Matching powers in a factorization for a four-term power-law potential in five dimensions

(a) A particle in five dimensions has H = −∇² + V with V = r⁴ + 3r² − 6r − 6/r (ħ²/2m = 1). E₀ is its lowest energy. Choose the factorization so as to cancel as much of V as possible. Does it give E₀ exactly?
(b) As in (a), with V = r⁴ + 6r² − 6r − 12/r.

Bounds are rounded outwards (lower ones down, upper ones up). Percentages come from the rounded numbers as printed.

(a) The ground state has no node, so work among radial states. Here ∇²ψ = ψ″ + 4ψ′/r, with weight r⁴.

For real W(r), integrating ‖ψ′ + Wψ‖² by parts gives H = A†A + U, with A = d/dr + W and U = V + div W − W², where div W = W′ + 4W/r (it is enough to treat ψ that vanish near r = 0). As A†A ≥ 0, E₀ ≥ inf U, and a number lies under U if the difference can be written with no negative term. Take W = ar² + br + k, and cancel the coefficients in U of
  r⁴: 1 − a² = 0, take a = 1
  r³: −2ab = −2b = 0, so b = 0
  r²: −2ak − b² + 3 = 3 − 2k = 0, so k = 3/2

With W = r² + 3/2,
  div W = 6r + 6/r and W² = r⁴ + 3r² + 9/4
  U = −9/4
is constant. A annihilates χ = exp(−∫W), and χ = e^(−r³/3 − 3r/2) has finite energy. So E₀ = −9/4 exactly.

For comparison: the state ψ = e^(−a²r²/2) has ⟨rⁿ⁺²⟩/⟨rⁿ⟩ = (n + 5)/(2a²) and ⟨r⟩ = 8/(3√π·a), and kinetic energy 5a²/2. So ⟨H⟩ = 5a²/2 + 35/(4a⁴) + 15/(2a²) − 16/(√π·a) − 8a/√π, which has a minimum near a = 1.60, and a = 5/3 gives E₀ ≤ 125/18 + 567/500 + 27/10 − 48/(5√π) − 40/(3√π) < −2.160. That is too high by 1.4% of the kinetic energy (6.50).

(b) Take W = ar² + br + k, and cancel the coefficients in U of
  r⁴: 1 − a² = 0, take a = 1
  r³: −2ab = −2b = 0, so b = 0
  r²: −2ak − b² + 6 = 6 − 2k = 0, so k = 3

With W = r² + 3,
  div W = 6r + 12/r and W² = r⁴ + 6r² + 9
  U = −9
is constant. A annihilates χ = exp(−∫W), and χ = e^(−r³/3 − 3r) has finite energy. So E₀ = −9 exactly.

For comparison: take ψ = (1 + 5r)φ with φ = e^(−5r), so that ψ′/φ = −25r. Averaging over the normalized φ², ⟨rⁿ⁺¹⟩/⟨rⁿ⟩ = (n + 5)/10, so ⟨1/r⟩ = 5/2, ⟨r⟩ = 1/2, ⟨r²⟩ = 3/10, ⟨r³⟩ = 21/100, ⟨r⁴⟩ = 21/125, ⟨r⁵⟩ = 189/1250 and ⟨r⁶⟩ = 189/1250. Then
  norm = ⟨25r² + 10r + 1⟩ = 15/2 + 5 + 1 = 27/2
  kinetic = ⟨625r²⟩ = 375/2
  potential = ⟨25r⁶ + 10r⁵ + 151r⁴ − 90r³ − 54r² − 306r − 120 − 12/r⟩ = 189/50 + 189/125 + 3171/125 − 189/10 − 81/5 − 153 − 120 − 30 = −7686/25
and E₀ ≤ (375/2 − 7686/25)/(27/2) = −1999/225 < −8.884. That is too high by 0.92% of the kinetic energy (12.6).